Moment hierarchy for the spin-1/2 XY model on the J₁–J₂ square lattice, J = (1, 0.2)

Spins 1/2 with Pauli matrices X, Y, Z sit on the infinite J₁–J₂ square lattice. Its 2D cell has one site (A), and A(1,0) is A shifted by (1,0) cells. Each cell's four bonds form two symmetry classes:
class 1, J₁ = 1: A–A(1,0), A–A(0,1) (first neighbours, making a connected net)
class 2, J₂ = 0.2: A–A(1,1), A–A(1,−1) (second neighbours, making separate nets)
H = Σ J (XᵢXⱼ + YᵢYⱼ) counts each bond once. Bound the ground-state energy per site, e.

Bounds and proved ranges are rounded outwards (lower ends down, upper ends up). Gaps and percentages come from the printed numbers.

Let t₁, t₂ be the means of ⟨XX + YY⟩ over each class. Then e = 2t₁ + 0.4 t₂. Averaged over spin rotations about z, a bond has ⟨XX⟩ = ⟨YY⟩ = t/2. Squares give a first bound. Products are symmetrized, so that anticommuting strings cancel, and a string outside H is bounded by ±1.
Call A site 0 and A(1,0), A(−1,0), A(0,1), A(0,−1), A(1,1), A(1,−1), A(−1,1), A(−1,−1) sites 1 to 8, with T₁ = X₀X₁+X₀X₂+X₀X₃+X₀X₄+Y₀Y₁+Y₀Y₂+Y₀Y₃+Y₀Y₄ and T₂ = X₀X₅+X₀X₆+X₀X₇+X₀X₈+Y₀Y₅+Y₀Y₆+Y₀Y₇+Y₀Y₈. For V = 5 + T₁,
  0 ≤ V² = 25 + 10T₁ + T₁².
On average T₁ = 4t₁ and T₁² ≤ 24 + 8t₂, so 40t₁ + 8t₂ ≥ −49.
Multiplying by 0.05 gives e ≥ −2.4500.

Any state bounds e from above. These repeat a unit along the given cell vectors, perhaps with commuting or disjoint gates on top, so that interval arithmetic can evaluate them on the infinite lattice.
optimized unit | repeated by | e ≤
two unentangled spins | (1,1) (1,−1) | −1.6 + 10⁻⁶
two spins with 8 commuting gates exp(−iθSᶻSᶻ), one a bond, in local axes | (1,1) (1,−1) | −1.7962
one 16-site cluster | (4,0) (0,4) | −1.7680
one 16-site cluster joined by three 4-site gates | (4,0) (0,4) | −1.8158

The matrix ⟨P†Q⟩ over any list of operators is positive semidefinite in every state. A ground state averaged over symmetries keeps its energy, so entries can be equated under translations and 8 point operations, and many vanish or coincide by spin symmetries and time reversal. Optimizing over the remaining entries, or moments, is a semidefinite program, whose dual certificate is verified in interval arithmetic. The list is centred on A, with 1 included, and reach is the sum of an operator's sites' distances from the centre, in bonds. For example, with A, A(1,0), A(1,1), A(−1,0) as sites 0 to 3, the matrix's real part includes
P \ Q | X₀ | X₁ | X₂ | iZ₀Y₂ | iZ₀Y₃
X₀ | 1 | (1/2)t₁ | (1/2)t₂ | (1/2)t₂ | (1/2)t₁
X₁ | (1/2)t₁ | 1 | (1/2)t₁ | 0 | 0
X₂ | (1/2)t₂ | (1/2)t₁ | 1 | −⟨Z₀Z₂⟩ | 0
iZ₀Y₂ | (1/2)t₂ | 0 | −⟨Z₀Z₂⟩ | 1 | ⟨Y₂Y₃⟩
iZ₀Y₃ | (1/2)t₁ | 0 | 0 | ⟨Y₂Y₃⟩ | 1

rung | operators added (how many) | moments | e ≥ | relative gap to −1.8158 | uncertified t₁, t₂ | seconds
1 | X, Y, Z to reach 1 (27); H's own bond strings to reach 1 (16) | 10 | −2.0496 | 13% | −1.23, 1.00 | <0.1
2 | X, Y, Z to reach 6 (507); H's own bond strings to reach 4 (144) | 330 | −2.0496 | 13% | −1.23, 1.00 | 0.9
3 | other Pauli strings on bonds to reach 2 (140) | 450 | −1.8854 | 3.8% | −1.11, 0.86 | 2
4 | products of spins two steps apart to reach 2 (288) | 1061 | −1.8722 | 3.1% | −1.10, 0.84 | 4
5 | X, Y, Z to reach 7 (675); other Pauli strings on bonds to reach 4 (504); products of spins two steps apart to reach 3 (648) | 3007 | −1.8704 | 3.0% | −1.10, 0.84 | 29

Starting from rung 4's −1.8722, each group of operators is either dropped or extended by one shell, and the extensions' gains were used to choose rung 5:
operators | e ≥ if dropped | next reach (how many) | moments | e ≥ if extended
X, Y, Z | −1.9008 | 7 (675) | 1119 | −1.8710
H's own bond strings | −1.8722 | 5 (256) | 1464 | −1.8722
other Pauli strings on bonds | −1.9456 | 3 (364) | 1609 | −1.8715
products of spins two steps apart | −1.8854 | 3 (648) | 1885 | −1.8721
Dropping other Pauli strings on bonds costs most, 0.0734 or 130% of that rung's gap. Of the extensions that were run, that of X, Y, Z gains most, 0.0012 or 2.1% of that rung's gap.

Rung 5 raises the −2.4500 worked out above to −1.8704, with a separate certificate that isn't printed. So −1.8704 ≤ e ≤ −1.8158, which is 0.2158 to 0.2704 below the unentangled state's −1.6. Diagonalizing 16 sites with periods (4,0) (0,4) gives an uncertified −1.8739, which the lower bound rules out for the infinite lattice. Minimizing and maximizing a mean under rung 4 and e ≤ −1.8158 bounds it too.
symmetry-averaged mean | rung 5, uncertified | best trial state | proved range
t₁ | −1.103 | −1.084 | −1.115 to −1.027
t₂ | 0.839 | 0.881 | 0.597 to 0.995
XX on A–A(2,0) (2 steps) | 0.397 | not run | 0.239 to 0.496
XX on A–A(2,1) (2 steps) | −0.366 | not run | −0.477 to −0.176
XX on A–A(3,0) (3 steps) | −0.364 | not run | −0.514 to −0.086
XX on A–A(3,1) (3 steps) | 0.353 | not run | 0.069 to 0.492
XX on A–A(4,0) (4 steps) | 0.350 | not run | not run

At other values of J₂, rung 4 and a state with commuting gates, its repeating unit and angles chosen afresh for each row, give these bounds, beside the rung's uncertified means:
J₂ | e ≥ | e ≤ | relative gap | t₁ | t₂ | XX on A–A(2,0)
−0.4 | −3.0099 | −2.9564 | 1.8% | −1.10 | 1.01 | 0.47
−0.2 | −2.6125 | −2.5591 | 2.1% | −1.11 | 0.98 | 0.46
0 | −2.2292 | −2.1709 | 2.7% | −1.11 | 0.93 | 0.44
0.4 | −1.5768 | −1.4430 | 9.3% | −1.02 | 0.59 | 0.28
0.6 | −1.5242 | −1.4089 | 8.2% | −0.32 | −0.73 | 0.35
1 | −2.3230 | −2.2109 | 5.1% | −0.09 | −1.07 | 0.46